Raising a lower bound a few operators at a time: 5 electrons in 4 orbitals of the ozonide ion with its O1–O2–O3 angle at 80°

The ozonide ion (O₃⁻, SMILES [O]O[O-], with its heavy atoms numbered from the left), with its O1–O2–O3 angle set to 80°. Bond lengths in Å: O1–O2, O2–O3 1.33. We keep 5 electrons in 4 localized ROHF/cc-pVDZ orbitals of the doublet, and freeze the other 20. Filled in the mean field: 1 = σ(O2–O3), 2 = π(O1–O2). Half filled: 3 = π*(O1–O2–O3). Empty: 4 = σ*(O2–O3).

Let a_p and b_p remove an up and a down electron from orbital p, and E_pq = a_p†a_q + b_p†b_q. Then H = Σ h_pq E_pq + ½ Σ (pq|rs) (E_pq E_rs − δ_qr E_ps) is defined by these rounded integrals, with h_pq = h_qp and (pq|rs) = (qp|rs) = (rs|pq). Any others are set to zero. That can drop small repulsion integrals, apart from their mean field, which we add to h. With that and the rounding, this H is only a model of the active space. Energies are in millihartree.
h11 = −2934, h22 = −2077, h33 = −2094, h44 = −1771, h14 = −233, h23 = 197
(11|11) = 840, (11|22) = 407, (11|33) = 563, (11|44) = 729, (22|22) = 619, (22|33) = 467, (22|44) = 370, (33|33) = 556, (33|44) = 521, (44|44) = 743
(12|12) = 8, (13|13) = 22, (14|14) = 209, (23|23) = 130, (24|24) = 5, (34|34) = 23
(11|14) = 63, (11|23) = −117, (22|14) = 51, (22|23) = 97, (33|14) = 82, (33|23) = −73, (44|14) = −45, (44|23) = −99
(12|13) = −12, (12|24) = 6, (12|34) = −10, (13|24) = −8, (13|34) = 14, (14|23) = −43, (24|34) = −10

E₀ is the lowest energy of this finite-basis H for N↑ = 3 up and N↓ = 2 down electrons. Write u_p = a_p†a_p and d_p = b_p†b_p for the occupations. ⟨H⟩ is linear in the moments, the expectation values of normal-ordered products, which make up the reduced density matrices (RDMs). As H is real, we can take the state to be real, so that a product and its adjoint have the same moment. Minimizing ⟨H⟩ over all values of the moments that meet a chosen set of necessary conditions is a semidefinite program, and gives a lower bound (the variational 2-RDM method, or bootstrap).

The N-representability conditions that we impose are:
- Sum rules: ⟨(N↑ − 3)X⟩ = ⟨(N↓ − 2)X⟩ = 0, where X is 1, a_p†a_q or b_p†b_q.
- Box bounds: a product of occupations has a moment between 0 and 1, and any other moment is within ±0.5.
- ⟨A†A⟩ ≥ 0 for each single operator A that is a product of one or two creators or annihilators.
- The square O†O has ⟨O†O⟩ ≥ 0 for every real combination O of the operators in a chosen basis, so that their moment matrix ⟨A†B⟩ is positive semidefinite. It has a block for each way of changing N↑ and N↓: a†a (with b†b and 1), a†b, b†a, aa, ba, bb, a†a†, a†b†, b†b†, a, b, a† and b†. Complete blocks give the P (pair), Q (hole pair) and G (particle–hole) conditions.

This H is small enough to diagonalize, so we do that first. To make a trial state, we take the main kets of the exact lowest state, and optimize and round their amplitudes. This trial state, which we don't normalize, gives an upper bound. In its kets, pq creates the singlet pair a_p†b_q† + a_q†b_p†, pp creates a_p†b_p†, and a lone p creates a_p†.
ψ = 100|11 22 3⟩ − 10|22 44 3⟩ − 2|14 33 2⟩ + 2|22 34 1⟩ + |12 33 4⟩
Its energy is U ≈ −7161.120, and its correlation energy, counted from its first ket, is 24. The orbitals hold 1.98, 2.00, 1.00 and 0.02 electrons. By the gap we mean U minus the lower bound, and by a gain or loss a rise or fall of the lower bound. We also solve with complete blocks beforehand, and use that bound and E₀ to judge our progress and decide when to stop.

We start with these operators in the basis:
Complete blocks: b†a, aa, ba, b†b†
The bound is then −7672.

At each step we look for single operators or small groups that would rule out the current minimizer, and shortlist them, mainly by cheap estimates that use ψ. We try each candidate by solving again, and keep the one that raises the bound most per operator. Those that we show or work through are picked afterwards: the winner, and a sample that favours large gains and violations. Choices are made before rounding, and ties or very near ties are broken arbitrarily. Gains, losses and computed bounds follow from the rounded gaps, so a very small gain or loss shows as zero. Moments, matrix entries, weights and other diagnostics are each rounded from unrounded values, so they can disagree in the last digits, or show as zero when small. Numbers are computed in floating point unless they are called proved. Proved bounds are rounded outwards, and the windows between them come from the printed numbers, as do percentages. By the minimizer we mean the optimal moments, taken near their analytic centre if they aren't unique.

In tables, O combines the new operators, and perhaps some already in the basis, so that its square has a negative average at the minimizer.

Steps 1 to 7, showing only what we keep:
step | gap | add | O | ⟨O†O⟩ | in ψ | gain
1 | 511 | a2†b2†, a2†b3†, a3†b2† | a2†b2† + 0.9 a2†b3† + 0.8 a3†b2† | −1.7 | 0 | 316
2 | 195.1 | a3†b3† | a2†b2† + 0.9 a3†b3† | −0.67 | 0 | 94.4
3 | 100.7 | a1†b4, a4†b1 | a1†b4 − 0.3 a4†b1 | −0.076 | 0.040 | 25.8
4 | 74.9 | a1†a4, a2†a3, a3†a2, b1†b4 | a2†a3 − 0.9 a1†a4 + 0.7 a3†a2 − 0.7 b1†b4 | −1.0 | 0.01 | 33.5
5 | 41.4 | b3†b2 | a1†a4 + b1†b4 − 0.3 b3†b2 | −0.063 | 0.083 | 6.4
6 | 35.0 | b4†b1 | a1†a4 + 0.2 b4†b1 − 0.1 b3†b2 | −0.013 | 0.015 | 5.4
7 | 29.63 | u3 | a1†a4 + 0.2 u3 + 0.2 b4†b1 | −0.026 | 0.050 | 5.78

The dual solution is a certificate: it writes ⟨H⟩ as the bound plus nonnegative terms, such as weighted squares. A term's slack is its value in ψ, so the slacks add up to the gap and show where the bound, or ψ, falls short. In a tight certificate, an operator's square can therefore have a large weight only if the operator nearly annihilates ψ. A certificate's split into squares isn't unique, so squares that we quote in different places can come from different splits.

Step 8. The gap is 23.85. We try 26 candidates, and show 7.
Slack in each block or other part of the certificate, leaving out any that rounds to zero: single operators 0.1, a†a 4.5, a†b 0.2, b†a 8.8, aa 1.1, ba 7.6, b†b† 1.6.
Terms with most slack, taking at most one from each block: the square of a1†a4 + 0.57 b1†b4 + 0.14 b4†b1 − 0.12 a2†a3 + … with weight 559 has 3.7; the square of b1†a2 + 0.64 b1†a3 − 0.18 b2†a4 − 0.12 b2†a1 + … with weight 83 has 2.9; the square of b4a3 − 0.82 b4a2 + 0.6 b2a4 − 0.32 b3a1 + … with weight 32 has 2.7.
add | O | ⟨O†O⟩ | in ψ | gain
1 | a1†a4 + 0.8 u3 − 0.8 | −0.10 | 0.011 | 3.43
u1 | a1†a4 − 0.7 u1 + 0.7 u3 | −0.073 | 0.016 | 1.42
u2 | a1†a4 − 0.8 u2 + 0.7 u3 | −0.21 | 0.021 | 4.05
a3†a1, b2†b4 | a3†a1 − b2†b4 | −0.21 | 0.001 | 1.23
a4†a1 | b1†b4 + 0.14 a4†a1 − 0.1 b3†b2 | −0.015 | 0.0085 | 4.07
a3†b2 | a1†b4 + a3†b2 | −0.21 | 0.010 | 1.47
a1†b1† | a1†b1† − a2†b3† | −0.21 | 0.010 | 4.27
We keep a1†b1†, which puts a pair into σ(O2–O3). Since a1†b1† puts an electron into the nearly full σ(O2–O3), it nearly annihilates ψ, and its square averages to only 0.010 there. The new certificate has a1†b1† in the square of a3†b2† − 0.96 a1†b1† − 0.82 a3†b3† + 0.47 a2†b3† + …, with weight 25, and its cross terms with a1†b1† supply 39 of the coefficient 44 of ⟨a1†b1†b3a3⟩ in ⟨H⟩.

Step 9. The gap is 19.58. We try 25 candidates, and show 8.
The minimizer has ⟨a1†a4⟩ = 0.073 (0.00 in ψ; coefficient −466 in ⟨H⟩, counting every term with this moment), ⟨u1⟩ = 0.98, ⟨u3⟩ = 0.98, ⟨u4⟩ = 0.034, ⟨u1u3⟩ = 0.967, ⟨u1u4⟩ = 0.016 and ⟨u3a1†a4⟩ = −0.004. For O = a1†a4 − 0.7 u1 + 0.7 u3,
⟨O†O⟩ = [⟨u4⟩ − ⟨u1u4⟩] + 0.49⟨u1⟩ + 0.49⟨u3⟩ − 1.4⟨a1†a4⟩ + 1.4⟨u3a1†a4⟩ − 0.98⟨u1u3⟩ = 0.018 + 0.480 + 0.480 − 0.102 − 0.006 − 0.948 = −0.078, against 0.016 in ψ.
Adding u1 gains 2.04.
Other candidates:
add | O | ⟨O†O⟩ | in ψ | gain
1 | a1†a4 + 0.7 u3 − 0.8 | −0.085 | 0.021 | 3.70
u2 | b1†b4 − 0.8 u2 + 0.7 u3 | −0.23 | 0.025 | 4.58
d1 | a1†a4 + 0.8 u3 − 0.8 d1 | −0.085 | 0.021 | 3.35
d2 | a1†a4 + 0.7 u3 − 0.7 d2 | −0.080 | 0.012 | 3.79
a3†b2 | a1†b4 + a3†b2 | −0.21 | 0.010 | 1.94
a1†a4†, a2†a3† | a1†a4† − a2†a3† | −0.25 | 0 | 0.51
a4†b4† | a1†b1† + 0.1 a4†b4† | −0.012 | 0 | 3.89
We keep u2, which counts the up electrons in π(O1–O2). The new certificate has u2 in the square of b1†b4 + 0.71 a1†a4 − 0.23 a3†a2 − 0.1 u2 + …, with weight 110.

Step 10. The gap is 15.00. We try 24 candidates, and show 8.
Terms with most slack: the square of a1†a4 + 0.82 b1†b4 − 0.18 a2†a3 − 0.18 a3†a2 + … with weight 262 has 3.7; the square of b1†a1 + 0.67 b2†a3 − 0.55 b2†a2 + 0.2 b4†a4 + … with weight 58 has 2.0; the square of b3a1 + 0.48 b3a4 − 0.28 b2a4 + 0.18 b4a3 + … with weight 92 has 1.9.
(a) The minimizer has ⟨a1†a4†a3a2⟩ = 0.12 (0.00 in ψ; coefficient −4 in ⟨H⟩), ⟨u1⟩ = 0.98, ⟨u2⟩ = 1.00, ⟨u3⟩ = 0.98, ⟨u4⟩ = 0.03, ⟨u1u4⟩ = 0.02 and ⟨u2u3⟩ = 0.98. For O = a1†a4† − a2†a3†,
⟨O†O⟩ = [1 − ⟨u1⟩ − ⟨u4⟩ + ⟨u1u4⟩] + [1 − ⟨u2⟩ − ⟨u3⟩ + ⟨u2u3⟩] − 2⟨a1†a4†a3a2⟩ = 0.01 + 0.00 − 0.24 = −0.23, against 0 in ψ.
Adding a1†a4† and a2†a3† gains 0.49.
(b) The minimizer has ⟨b1†b2†b4b3⟩ = −0.134 (−0.02 in ψ; coefficient 70 in ⟨H⟩), ⟨d2⟩ = 0.98, ⟨d4⟩ = 0.020, ⟨d1d4⟩ = 0, ⟨d2d3⟩ = 0, ⟨a1†b3†b2a4⟩ = 0.01 and ⟨a1†b1†b4a4⟩ = −0.128. For O = b1†b4 + 0.1 a4†a1 − 0.1 b3†b2,
⟨O†O⟩ = [⟨d4⟩ − ⟨d1d4⟩] + 0.01[⟨u1⟩ − ⟨u1u4⟩] + 0.01[⟨d2⟩ − ⟨d2d3⟩] + 0.2⟨a1†b1†b4a4⟩ + 0.2⟨b1†b2†b4b3⟩ − 0.02⟨a1†b3†b2a4⟩ = 0.0200 + 0.0096 + 0.0098 − 0.0256 − 0.0268 − 0.0002 = −0.0132, against 0.0069 in ψ.
Adding a4†a1 gains 3.91.
Gains from other candidates: a1†a3, a2†a4 and b1†b3 → 2.38; a2†b2 → 0.90; a3†b2 → 1.16; a4†b4 → 0.46; a1†b3†, a2†b1† and a3†b1† → 4.20; a4†b4† → 3.10.
We keep a4†a1, which moves an electron from σ(O2–O3) to σ*(O2–O3). To see why b1†b4 and a4†a1 go together, note that b1†b4|22 44 3⟩ = a4†a1|11 22 3⟩. These kets have amplitudes −10 and 100 in ψ, so they cancel in b1†b4 + 0.1 a4†a1. Its square averages to 0.00080 in ψ, against 0.011 for b1†b4 alone. The new certificate has a4†a1 in the square of b1†b4 + 0.55 a1†a4 + 0.12 a4†a1 − 0.1 a3†a2 + …, with weight 380, and its cross terms with a4†a1 supply 91 of the coefficient 418 of ⟨a1†b1†b4a4⟩ in ⟨H⟩.

Step 11. The gap is 11.09. We try 22 candidates, and show 9.
The off-diagonal moments that lower the minimizer's energy most, relative to ψ, are ⟨b2†b3⟩ = −0.027 (0.000 in ψ; coefficient 394 in ⟨H⟩), ⟨a1†b1†b4a4⟩ = −0.116 (−0.099 in ψ; coefficient 418 in ⟨H⟩), ⟨u1a2†a3⟩ = 0.025 (0.000 in ψ; coefficient −210 in ⟨H⟩) and ⟨u2b2†b3⟩ = −0.027 (0.000 in ψ; coefficient 194 in ⟨H⟩).
The minimizer has ⟨d1a1†a4⟩ = −0.016 (0.000 in ψ; coefficient 126 in ⟨H⟩), ⟨u4⟩ = 0.030 (0.011 in ψ), ⟨u1d1⟩ = 0.970 (0.988 in ψ), ⟨u1⟩ = 0.985, ⟨d1⟩ = 0.982, ⟨u4d1⟩ = 0.012 and ⟨a1†a4⟩ = −0.004. For O = a4†b1† + 0.9 a1†b1†,
⟨O†O⟩ = [1 − ⟨u4⟩ − ⟨d1⟩ + ⟨u4d1⟩] + 0.81[1 − ⟨u1⟩ − ⟨d1⟩ + ⟨u1d1⟩] + 1.8[⟨d1a1†a4⟩ − ⟨a1†a4⟩] = 0.0000 + 0.0024 − 0.0216 = −0.0192, against 0.0052 in ψ.
Adding a4†b1† gains 1.58.
Other candidates:
add | O | ⟨O†O⟩ | in ψ | gain
d4 | a2†a3 + 0.5 d4 | −0.0054 | 0.0028 | 1.22
a1†b1, a3†b3 | a1†b1 − a3†b3 | −0.18 | 0.001 | 2.67
a2†b2 | a2†b2 − 0.9 a1†b4 | −0.15 | 0.008 | 0.81
a3†b2 | a1†b4 + a3†b2 | −0.16 | 0.010 | 1.03
a4†b4 | a4†b4 + 0.5 a1†b4 | −0.0047 | 0.0013 | 0.74
a1†a4†, a2†a3† | a1†a4† − a2†a3† | −0.25 | 0 | 0.49
a1†b4† | a1†b4† − a3†b2† | −0.084 | 0.0009 | 1.62
a4†b4† | a1†b1† + 0.1 a4†b4† | −0.010 | 0 | 2.66
We keep a4†b4†, which puts a pair into σ*(O2–O3). Note that a1†b1†|22 44 3⟩ = a4†b4†|11 22 3⟩. These kets have amplitudes −10 and 100 in ψ, so they cancel in a1†b1† + 0.1 a4†b4†. Its square averages to 0 in ψ, against 0.010 for a1†b1† alone. The new certificate has a4†b4† in the square of a1†b1† + 0.12 a4†b4† − 0.1 a3†b2† + 0.07 a2†b2† + …, with weight 506, and its cross terms with a4†b4† supply 121 of the coefficient 418 of ⟨a1†b1†b4a4⟩ in ⟨H⟩.

Step 12. The gap is 8.43. We try 22 candidates, and show 9.
Terms with most slack: the square of b1†a1 + 0.34 b2†a3 + 0.27 b4†a4 − 0.26 b2†a2 + … with weight 182 has 1.8; the square of b3a1 + 0.99 b3a4 − 0.34 b2a4 + 0.31 b4a3 + … with weight 54 has 0.9.
The minimizer has ⟨a1†b2†b4a3⟩ = 0.09 (0.00 in ψ; coefficient −16 in ⟨H⟩), ⟨u1⟩ = 0.99, ⟨d4⟩ = 0.02, ⟨u1u3⟩ = 0.98 and ⟨d2d4⟩ = 0.01. For O = a3†a1 − b2†b4,
⟨O†O⟩ = [⟨u1⟩ − ⟨u1u3⟩] + [⟨d4⟩ − ⟨d2d4⟩] − 2⟨a1†b2†b4a3⟩ = 0.010 + 0.010 − 0.180 = −0.160, against 0.001 in ψ.
Adding a3†a1 and b2†b4 gains 0.76, though neither helps alone.
Other candidates:
add | O | ⟨O†O⟩ | in ψ | gain
u1 | a2†a3 − 0.9 u1 + 0.9 u2 − 0.8 b1†b4 | −0.049 | 0.016 | 0.55
u4 | a2†a3 + 0.6 u4 | −0.012 | 0.0044 | 0.56
b2†b3 | a1†a4 − 0.7 b2†b3 + 0.2 b4†b1 | −0.014 | 0.0087 | 1.75
d4 | a2†a3 + 0.6 d4 | −0.012 | 0.0039 | 1.05
a1†b1 | a1†b1 − 0.7 a1†b4 | −0.021 | 0.0057 | 0.13
a2†b2 | a2†b2 − 0.9 a1†b4 | −0.12 | 0.008 | 0.57
a3†b2 | a1†b4 + a3†b2 | −0.16 | 0.010 | 0.87
a1†b4† | a1†b4† − a3†b2† | −0.10 | 0.001 | 1.44
We keep b2†b3, which moves an electron from π*(O1–O2–O3) to π(O1–O2). Since b2†b3 puts an electron into the nearly full π(O1–O2), it nearly annihilates ψ, and its square averages to only 0.0013 there. The new certificate has b2†b3 in the square of a1†a4 + 0.6 b1†b4 − 0.12 b2†b3 + 0.12 b4†b1 + …, with weight 620, and its cross terms with b2†b3 supply 17 of the coefficient 70 of ⟨b1†b2†b4b3⟩ in ⟨H⟩.

Step 13. The gap is 6.68. We try 22 candidates, and show 11.
Slack by part: single operators 0.1, a†a 0.6, b†a 3.8, aa 0.5, ba 1.4, a†b† 0.2, b†b† 0.1.
(a) The minimizer has ⟨a1†b4†b2a3⟩ = 0.047 (0.00 in ψ; coefficient −16 in ⟨H⟩), ⟨u1⟩ = 0.988, ⟨u3⟩ = 0.995, ⟨d2⟩ = 0.988, ⟨d4⟩ = 0.017, ⟨u1d4⟩ = 0.005 and ⟨u3d2⟩ = 0.984. For O = a1†b4† − a3†b2†,
⟨O†O⟩ = [1 − ⟨u1⟩ − ⟨d4⟩ + ⟨u1d4⟩] + [1 − ⟨u3⟩ − ⟨d2⟩ + ⟨u3d2⟩] − 2⟨a1†b4†b2a3⟩ = 0.000 + 0.001 − 0.094 = −0.093, against 0.0009 in ψ.
Adding a1†b4† gains 1.31.
(b) The minimizer has ⟨a1†a4†a3a2⟩ = 0.07 (0.00 in ψ; coefficient −4 in ⟨H⟩). For A = a1†a4† and B = a2†a3†,
⟨A†A⟩ = 1 − ⟨u1⟩ − ⟨u4⟩ + ⟨u1u4⟩ = 0
⟨A†B⟩ = ⟨a1†a4†a3a2⟩ = 0.07, ⟨B†B⟩ = 1 − ⟨u2⟩ − ⟨u3⟩ + ⟨u2u3⟩ = 0
So O = A − B has ⟨O†O⟩ = −0.14, against 0 in ψ.
Adding a1†a4† and a2†a3† gains 0.28.
(c) The minimizer has ⟨a1†b2†b4a2⟩ = −0.07 (0.00 in ψ; coefficient 12 in ⟨H⟩). For A = a2†b2 and B = a1†b4,
⟨A†A⟩ = ⟨d2⟩ − ⟨u2d2⟩ = 0
⟨A†B⟩ = −⟨a1†b2†b4a2⟩ = 0.067, ⟨B†B⟩ = ⟨d4⟩ − ⟨u1d4⟩ = 0.01
So O = A − 0.9B has ⟨O†O⟩ = −0.11, against 0.008 in ψ.
Adding a2†b2 gains 0.47.
Gains from other candidates: u1 → 0.43; u4 → 0.49; d1 → 0.84; a1†b1 → 0.04; a3†b2 → 0.77; a4†b4 → 0.15; a1†b2†, a2†b4† and a3†b4† → 2.16; a4†b1† → 1.08.
We keep a1†b4†, which puts a pair into σ(O2–O3) and σ*(O2–O3).

Step 14. The gap is 5.37. We try 22 candidates, and show 9.
Terms with most slack: the square of b1†a1 + 0.41 b4†a4 + 0.28 b2†a3 + 0.27 b1†a4 + … with weight 249 has 1.7; the square of b3a1 + 0.78 b3a4 + 0.4 b2a4 + 0.32 b4a3 + … with weight 54 has 0.5; the square of a1†a4 + 0.83 b1†b4 + 0.11 b4†b1 − 0.11 b2†b3 + … with weight 480 has 0.40.
Off the diagonal, the energy is lowered most by ⟨b2†b3⟩ = −0.014 (0.000 in ψ; coefficient 394 in ⟨H⟩), ⟨a1†b1†b4a4⟩ = −0.107 (−0.099 in ψ; coefficient 418 in ⟨H⟩), ⟨u1a2†a3⟩ = 0.016 (0.000 in ψ; coefficient −210 in ⟨H⟩) and ⟨d1a2†a3⟩ = 0.013 (0.000 in ψ; coefficient −234 in ⟨H⟩).
The minimizer has ⟨a1†b2†b4a3⟩ = 0.067 (0.00 in ψ; coefficient −16 in ⟨H⟩), ⟨d2⟩ = 0.99, ⟨d4⟩ = 0.02, ⟨u1d4⟩ = 0.00 and ⟨u3d2⟩ = 0.99. For O = a3†b2 + 0.9 a1†b4,
⟨O†O⟩ = [⟨d2⟩ − ⟨u3d2⟩] + 0.81[⟨d4⟩ − ⟨u1d4⟩] − 1.8⟨a1†b2†b4a3⟩ = 0.000 + 0.016 − 0.121 = −0.105, against 0.008 in ψ.
Adding a3†b2 gains 0.66.
Other candidates:
add | O | ⟨O†O⟩ | in ψ | gain
a1†a3, a2†a4 | a2†a4 + 0.9 a1†a3 | −0.11 | 0.009 | 0.26
a2†a1, a3†a1, b2†b4 | b2†b4 − 0.7 a3†a1 + 0.6 a2†a1 | −0.14 | 0.001 | 1.84
a3†a1, b2†b4 | a3†a1 − b2†b4 | −0.12 | 0.001 | 0.61
u4 | a2†a3 + 0.6 u4 | −0.011 | 0.0044 | 0.52
a2†b2 | a2†b2 − 0.9 a1†b4 | −0.091 | 0.0081 | 0.43
a2†a4†, a3†a4† | a2†a4† + a3†a4† | −0.030 | 0 | 0.45
a1†b2†, a2†b4† | a1†b2† + a2†b4† | −0.11 | 0.001 | 0.42
a4†b1† | a2†b2† + a4†b1† | −0.012 | 0.0008 | 1.43
We keep a4†b1†, which puts a pair into σ(O2–O3) and σ*(O2–O3).

Step 15. The gap is 3.94. We try 22 candidates, and show 10.
Terms with most slack: the square of b1†a1 + 0.64 b1†a4 + 0.62 b4†a4 + 0.56 b2†a3 + … with weight 161 has 1.3; the square of a4a3 + 0.95 a4a2 + … with weight 17 has 0.36; the square of a1†a4 + 0.78 b1†b4 + 0.11 b4†b1 − 0.09 b2†b3 + … with weight 612 has 0.27.
The minimizer has ⟨d1a2†a3⟩ = 0.014 (0.000 in ψ; coefficient −234 in ⟨H⟩), ⟨u3⟩ = 0.999, ⟨d1⟩ = 0.985, ⟨u2u3⟩ = 0.999 and ⟨u3d1⟩ = 0.985. For O = a2†a3 + 0.5 u3 − 0.5 d1,
⟨O†O⟩ = [⟨u3⟩ − ⟨u2u3⟩] + 0.25⟨u3⟩ + 0.25⟨d1⟩ − ⟨d1a2†a3⟩ − 0.5⟨u3d1⟩ = 0.0000 + 0.2498 + 0.2463 − 0.0140 − 0.4925 = −0.0104, against 0.0028 in ψ.
Adding d1 gains 0.62.
Other candidates:
add | O | ⟨O†O⟩ | in ψ | gain
a2†a1, a3†a1, b2†b4 | b2†b4 − 0.8 a3†a1 + 0.6 a2†a1 | −0.14 | 0.001 | 1.67
a3†a1, b2†b4 | a3†a1 − b2†b4 | −0.12 | 0.001 | 0.62
u4 | a2†a3 + 0.6 u4 | −0.011 | 0.0044 | 0.42
d4 | a2†a3 + 0.6 d4 | −0.011 | 0.0039 | 0.62
a2†b2 | a2†b2 − 0.9 a1†b4 | −0.082 | 0.0081 | 0.42
a3†b2 | a3†b2 + 0.9 a1†b4 | −0.10 | 0.008 | 0.66
a1†a2†, a1†a3† | a1†a2† − a1†a3† | −0.025 | 0 | 0.40
a2†a4†, a3†a4† | a2†a4† + a3†a4† | −0.025 | 0 | 0.40
a1†b2†, a2†b4†, a3†b4† | a1†b2† − 0.7 a3†b4† + 0.6 a2†b4† | −0.14 | 0.001 | 1.71
We keep a3†b2, which moves an electron from π(O1–O2) to π*(O1–O2–O3) and flips its spin.

Step 16. The gap is 3.28. We try 22 candidates, and show 9.
The minimizer has ⟨u1a2†a3⟩ = 0.012 (0.000 in ψ; coefficient −210 in ⟨H⟩), ⟨u1⟩ = 0.988, ⟨u2⟩ = 1.000, ⟨u3⟩ = 0.998, ⟨u1u2⟩ = 0.988, ⟨u2u3⟩ = 0.998 and ⟨a2†a3⟩ = 0.000. For O = a2†a3 − 0.5 u1 + 0.5 u2,
⟨O†O⟩ = [⟨u3⟩ − ⟨u2u3⟩] + 0.25⟨u1⟩ + 0.25⟨u2⟩ − ⟨u1a2†a3⟩ + ⟨a2†a3⟩ − 0.5⟨u1u2⟩ = 0.0000 + 0.2470 + 0.2500 − 0.0120 + 0.0000 − 0.4940 = −0.0090, against 0.0028 in ψ.
Adding u1 gains 0.43.
Other candidates:
add | O | ⟨O†O⟩ | in ψ | gain
a1†a3, a2†a4 | a2†a4 + 0.9 a1†a3 | −0.065 | 0.0088 | 0.15
a1†a3, a2†a4, b1†b3 | a1†a3 + 0.8 b1†b3 + 0.7 a2†a4 | −0.12 | 0.011 | 0.43
u4 | a2†a3 + 0.6 u4 | −0.011 | 0.0044 | 0.42
d4 | a2†a3 + 0.5 d4 | −0.0070 | 0.0028 | 0.44
a2†b2 | a2†b2 − 0.9 a1†b4 | −0.10 | 0.008 | 0.68
a2†b3 | a2†b3 + 0.04 a4†b1 | −0.0019 | 0.00089 | 0.03
a2†a4†, a3†a4† | a2†a4† + a3†a4† | −0.026 | 0 | 0.40
a1†b2†, a2†b4† | a1†b2† + a2†b4† | −0.12 | 0.001 | 0.66
We keep a2†b2, which flips the spin in π(O1–O2).

Step 17. The gap is 2.603. We try 22 candidates, and show 6.
Slack by part: a†a 0.18, a†b 0.03, b†a 0.97, aa 0.46, ba 0.81, a†b† 0.13, b†b† 0.02.
add | O | ⟨O†O⟩ | in ψ | gain
u4 | a2†a3 + 0.6 u4 | −0.011 | 0.0044 | 0.417
d1 | a2†a3 + 0.5 u3 − 0.5 d1 | −0.0089 | 0.0028 | 0.486
a1†a2†, a1†a3† | a1†a2† − a1†a3† | −0.027 | 0 | 0.415
a1†a4†, a2†a3† | a1†a4† − a2†a3† | −0.081 | 0 | 0.153
a1†b3†, a3†b1† | a3†b1† + 0.9 a1†b3† | −0.074 | 0.0084 | 0.385
a2†b1†, a3†b1† | a2†b1† − a3†b1† | −0.024 | 0.0009 | 0.422
We keep d1, which counts the down electrons in σ(O2–O3). The new certificate has d1 in the square of a1†a4 + 0.82 b1†b4 − 0.32 a2†a3 + 0.1 d1 − 0.08 a3†a2 + …, with weight 455, and its cross terms with d1 supply −38 of the coefficient −234 of ⟨d1a2†a3⟩ in ⟨H⟩.

With 23 operators added, the bound is −7163.237 and the gap is 2.117. We stop here to keep the program small.

Gains from completing one block: a†a → 1.828; a†b → 1.276; bb → 0.000; a†a† → 0.588; a†b† → 1.195.
Completing every block, which gives all of P, Q and G, would leave a gap of 0.225. Adding the T1 and T2 conditions as well, ⟨O†O + OO†⟩ ≥ 0 for every cubic O, would leave 0.156.

To see which of the first 16 choices still matter, we take each out of the final basis in turn:
operators | gain when added | loss if removed now
a2†b2†, a2†b3†, a3†b2† | 316 | 32.2
a3†b3† | 94.4 | 4.33
a1†b4, a4†b1 | 25.8 | 1.20
a1†a4, a2†a3, a3†a2, b1†b4 | 33.5 | 57.3
b3†b2 | 6.4 | 5.86
b4†b1 | 5.4 | 4.09
u3 | 5.78 | 0.028
a1†b1† | 4.27 | 5.85
u2 | 4.58 | 0.136
a4†a1 | 3.91 | 2.71
a4†b4† | 2.66 | 2.03
b2†b3 | 1.75 | 1.02
a1†b4† | 1.31 | 1.06
a4†b1† | 1.43 | 0.789
a3†b2 | 0.66 | 0.91
a2†b2 | 0.68 | 0.707

The sum-of-squares certificate for the conditions that we chose, rounded to rational numbers and verified in exact arithmetic, proves E₀ ≥ −7163.238. These are some of its main squares:
weight | operator | slack
690 | a1†a4 + 0.7 b1†b4 − 0.11 b2†b3 + 0.11 b4†b1 + … | 0.12
494 | a1†b1† + 0.4 a4†b1† + 0.1 a4†b4† − 0.08 a1†b4† + … | 0.04
300 | b1†a1 + 0.56 b1†a4 + 0.52 b4†a4 − 0.08 b4†a1 + … | 0.83
237 | b4a4 − 0.23 b1a4 − 0.18 b4a1 + 0.1 b1a1 + … | 0.18
122 | b3a1 + 0.78 b3a4 + 0.27 b2a4 + 0.12 b4a3 + … | 0.27
96 | b1†b4 + 0.19 b2†b3 − 0.17 a3†a2 + 0.1 a4†a1 + … | 0.01
Note that a1†a4|22 44 3⟩ = b4†b1|11 22 3⟩. These kets have amplitudes −10 and 100 in ψ, so they cancel in a1†a4 + 0.1 b4†b1. Its square averages to 0.00090 in ψ, against 0.011 for a1†a4 alone.

With the trial state, we have proved −7163.238 ≤ E₀ ≤ −7161.120, a window of 2.118, or 8.8% of ψ's correlation energy. Our earlier diagonalization gave E₀ ≈ −7161.276, so the lower bound is off by 1.962 and the upper by 0.156.